Cutting a C₂₂H₁₆ dication with four hexagons into fragments: lower bounds in the Hubbard model

The neutral parent is C₂₂H₁₆, with the SMILES C=Cc1ccc(-c2ccccc2)c2cc3ccccc3cc12. Its 22 carbons, numbered in that order, have one π orbital each, and the 25 bonds are 1–2–…–12, 13–14–…–22, 3–22, 6–13, 7–12, 13–22 and 15–20. The Hamiltonian is H = −t Σ hᵢⱼ + U Σ nᵢ↑nᵢ↓, where hᵢⱼ = Σσ (c†ᵢσ cⱼσ + h.c.) hops along a bond. Here t = 1 and U = 3, so energies are in units of t.

We bound E₀, the lowest energy of this finite lattice model with 20 π electrons, using interacting pieces of at most six atoms.

Bounds are rounded outwards (lower ones down, upper ones up, after a tiny safety margin that can shift even round values), unless marked “about”. Gaps and percentages come from the printed numbers.

From above, the best determinant found, which breaks spin symmetry with |n↑ − n↓| up to 0.73, gives −16.130 and a matrix-product state of bond dimension 300 gives E₀ ≤ −18.824, with a hopping energy of −26.5. For a lower bound, put xᵢ = nᵢ − 1 and qᵢ = xᵢ²/2. Since Σxᵢ = −2, the on-site terms equal 3Σqᵢ − 3, and any multiple μ(Σxᵢ + 2) can be subtracted. If H is cut into pieces, E₀ is at least the sum of their lowest eigenvalues, each taken over all electron numbers N and spins S (Anderson's bound).

Start with the bonds. Each term is shared equally among those of the 25 pieces that contain it. Here μ = −2.4, which leaves a constant of 1.8. Like pieces share a row.

piece | how many | N, S | energy ≥
−h₁₂ + 3q₁ + 1.5q₂ + 2.4x₁ + 1.2x₂ | 1 | 1, 1/2 | −1.701
−h₂₃ + 1.5q₂ + q₃ + 1.2x₂ + 0.8x₃ | 11 | 2, 0 | −1.492
−h₃,₂₂ + q₃ + q₂₂ + 0.8(x₃ + x₂₂) | 5 | 2, 0 | −1.562
−h₄₅ + 1.5(q₄ + q₅) + 1.2(x₄ + x₅) | 8 | 1, 1/2 | −1.451

So E₀ ≥ 1.8 − 1.701 − 11×1.492 − 5×1.562 − 8×1.451 = −35.731. The pieces' ground states disagree: ⟨q₄⟩ is 0.181 in {3, 4} but 0.250 in {4, 5} (the symmetry-averaged trial state has 0.158). Moving a little of a term to the piece where it contributes the higher energy raises the sum.

The next table tunes the shares, then adds a free-electron piece that spans the whole graph (its minimum is −Σ|one-electron levels|), and then lets overlapping pieces trade terms Sᵢ·Sⱼ, xᵢxⱼ and longer hops that cancel in the sum. Each entry has its own tuned μ. A piece that lies inside a larger one is dropped. A linking piece is a bond that those rings miss, with its neighbours if that makes at most six.

pieces | how many | atoms in each | equal | tuned | free piece | trades | gap/hopping energy | seconds
bonds | 25 | 2 | −35.33 | −35.03 | −26.24 | −26.24 | 28% | 2.6
stars (an atom and its neighbours) | 21 | 3–4 | −23.65 | −22.24 | −22.20 | −21.66 | 11% | 3.8
connected triples | 35 | 3 | −25.92 | −24.87 | −23.38 | −22.66 | 14% | 4.7
hexagons with linking pieces | 6 | 5–6 | −21.65 | −20.97 | −20.82 | −20.40 | 5.9% | 13
connected sets of four | 57 | 4 | −25.50 | −21.70 | −21.68 | −21.07 | 8.5% | 50
bonds with all their neighbours | 24 | 4–6 | −23.58 | −21.28 | −21.27 | −20.46 | 6.2% | 47

For the hexagons with linking pieces, the three steps remove 24%, 5% and 15% of the equal shares' gap. Without the free piece, the tuned bonds do worse than simply dropping U, which gives about −29.50.

Here is a whole certificate on the hexagons with linking pieces, with the shares from the column “free piece” rounded. Here μ = −1.05, which leaves a constant of −0.9. A piece's slack is its mean in the trial state less its bound.

piece | copies | N, S | energy ≥ | slack
−h₁₂ − 0.95h₂₃ − 0.4h₃₄ − 0.5h₃,₂₂ + 3(q₁ + q₂) + 2.2q₃ + 0.45q₄ + 0.6q₂₂ + 1.05(x₁ + x₂) + 0.65x₃ + 0.05x₄ + 0.1x₂₂ | 1 | 5, 1/2 | −2.198 | 0.198
−0.55h₃₄ − 0.3h₃,₂₂ − 0.95h₄₅ − 0.5h₅₆ − 0.25h₆,₁₃ − 0.2h₁₃,₂₂ + 0.8q₃ + 2.55q₄ + 2.7q₅ + 0.65(q₆ + q₁₃) + 0.7q₂₂ + 0.35x₃ + 0.95x₄ + 0.9x₅ + 0.3x₆ + 0.25(x₁₃ + x₂₂) | 1 | 5, 1/2 | −2.165 | 0.250
−0.4h₅₆ − 0.85h₆₇ − 0.5h₆,₁₃ − 0.25(h₇₈ + h₇,₁₂) + 0.3q₅ + 2.35q₆ + 1.7q₇ + 0.2(q₈ + q₁₂) + 0.45q₁₃ + 0.1(x₅ + x₁₃) + 0.65x₆ + 0.4x₇ + 0.05(x₈ + x₁₂) | 1 | 4, 0 | −1.660 | 0.320
−0.7(h₇₈ + h₇,₁₂) − (h₈₉ + h₉,₁₀ + h₁₀,₁₁ + h₁₁,₁₂) + 1.3q₇ + 2.8(q₈ + q₁₂) + 3(q₉ + q₁₀ + q₁₁) + 0.65x₇ + x₈ + x₁₂ + 1.05(x₉ + x₁₀ + x₁₁) | 1 | 5, 1/2 | −4.081 | 0.086
−0.75(h₁₃,₁₄ + h₂₁,₂₂) − 0.5h₁₃,₂₂ − 0.7(h₁₄,₁₅ + h₂₀,₂₁) − 0.35h₁₅,₂₀ + 1.9q₁₃ + 3(q₁₄ + q₂₁) + 1.35(q₁₅ + q₂₀) + 1.7q₂₂ + 0.6(x₁₃ + x₂₂) + 0.95(x₁₄ + x₂₁) + 0.4(x₁₅ + x₂₀) | 1 | 5, 1/2 | −2.715 | 0.573
−0.75(h₁₅,₁₆ + h₁₉,₂₀) − 0.4h₁₅,₂₀ − 0.95(h₁₆,₁₇ + h₁₈,₁₉) − h₁₇,₁₈ + 1.65(q₁₅ + q₂₀) + 3(q₁₆ + q₁₇ + q₁₈ + q₁₉) + 0.6(x₁₅ + x₂₀) + x₁₆ + x₁₇ + x₁₈ + 1.05x₁₉ | 1 | 5, 1/2 | −3.506 | 0.270
−0.05(h₂₃ + h₃₄ + h₄₅ + h₇₈ + h₇,₁₂ + h₁₆,₁₇ + h₁₈,₁₉) − 0.2h₃,₂₂ − 0.1h₅₆ − 0.15h₆₇ − 0.25(h₆,₁₃ + h₁₃,₁₄ + h₁₅,₁₆ + h₁₅,₂₀ + h₁₉,₂₀ + h₂₁,₂₂) − 0.3(h₁₃,₂₂ + h₁₄,₁₅ + h₂₀,₂₁) + 0.05(x₃ + x₄ + x₅ + x₁₅ + x₁₆ + x₁₇ + x₁₈ + x₂₀) + 0.1(x₆ + x₁₃ + x₁₄ + x₂₁ + x₂₂) | 1 | free | −3.730 | 0.434

So E₀ ≥ −0.9 − 2.198 − 2.165 − 1.660 − 4.081 − 2.715 − 3.506 − 3.730 = −20.955. The slacks add up to 2.131, which is this certificate's gap, and 27% of that lies in the piece on {13, 14, 15, 20, 21, 22}. The best entry in the table of all the cuts gives −20.40 ≤ E₀ ≤ −18.824.